The second electron miniband of a nonpolar GaN/AlGaN superlattice with three layers in 6.2 nm

At zero in-plane momentum, an electron's envelope u(z) has H = −(d/dz) p (d/dz) + V, with p = (38.1/m) meV nm² for a relative mass m. These model layers repeat without end:

layer | material | d (nm) | V (meV) | m
1 | Al0.25Ga0.75N | 1.2 | 400 | 0.23
2 | GaN | 3.5 | 0 | 0.2
3 | Al0.1Ga0.9N | 1.5 | 160 | 0.21

Enclose miniband 2 for all Bloch vectors, in meV.

All bounds are rounded outwards (lower ones down, upper ones up). Widths, gaps and percentages come from the printed bounds.

A free (Neumann) cut lets u jump, so it can only lower the levels. A hard (Dirichlet) one forces u = 0, and can only raise them. Neither leaves any dependence on the Bloch vector. Cutting all three interfaces leaves boxes with levels V + p(jπ/d)², from j = 0 if free and j = 1 if hard. Here p ≈ 165.65, 190.5, 181.43 and pπ²/d² ≈ 1135, 153.5, 795.8. Rounded outwards, the free levels start 0, 153, 160 and the hard ones 154, 614, 956.

Each level is certified by a count. A layer's solution with end values u and w gives ⟨H − E⟩ = a(u² + w²) − 2buw, where q = √(|E − V|/p), a = pq cot qd and b = pq/sin qd (hyperbolic if E < V). Adding these forms gives an exact Schur complement, a cyclic matrix in which neighbouring interfaces couple by −b (the last by +b if u is antiperiodic). So the levels below E number Σ ⌊qd/π⌋, over layers with E > V, plus that matrix's negative pivots (Wittrick–Williams).

By Floquet theory the bottom of miniband 2 is the second antiperiodic level. At E = 207.7, with p and q unrounded in the later columns:

layer | E − V | q | qd | a | b
1 | −192.3 | 1.0774 | 1.293 | 207.56 | 105.96
2 | 207.7 | 1.0442 | 3.655 | 353.12 | −405.29
3 | 47.7 | 0.5128 | 0.769 | 96.11 | 133.76

From the interface before layer 1, the diagonal is 303.67, 560.68, 449.23 and the corner entry 133.76. These rounded entries have pivots 304, 524, 0.26, of the same signs as the exact ones, so the count is 1 + 0 = 1 and the bottom is above 207.7.

The top of miniband 2 is the second periodic level. At E = 258.2:

layer | E − V | q | qd | a | b
1 | −141.8 | 0.9252 | 1.110 | 190.5896 | 113.2913
2 | 258.2 | 1.1642 | 4.075 | 164.3211 | −276.0227
3 | 98.2 | 0.7357 | 1.104 | 67.3394 | 149.5021

From the interface before layer 1, the diagonal is 257.9290, 354.9107, 231.6605 and the corner entry −149.5021. These rounded entries have pivots 258, 305, −0.0048, of the same signs as the exact ones, so the count is 1 + 1 = 2 and the top is below 258.2.

Bisecting on the same count gives the levels for each choice of cut:

cut at | bottom ≥ | top ≤ | excess over the last row's width | time
every interface | 153 | 614 | 814% | –
middle of layer 1 only | 207.0 | 261.1 | 7.3% | 43 ms on average
middle of layer 2 only | 75 | 287 | 320% | –
middle of layer 3 only | 202.8 | 298.7 | 90% | –
no cut | 207.77 | 258.20 | – | 28 ms

With no cut, the bottom is also at most 207.78 and the top at least 258.19, so the width lies in [50.41, 50.43]. Miniband 1 ends in [68.26, 68.27], so the gap below lies in [139.50, 139.52]. Miniband 3 starts in [371.05, 371.06], so the gap above lies in [112.85, 112.87].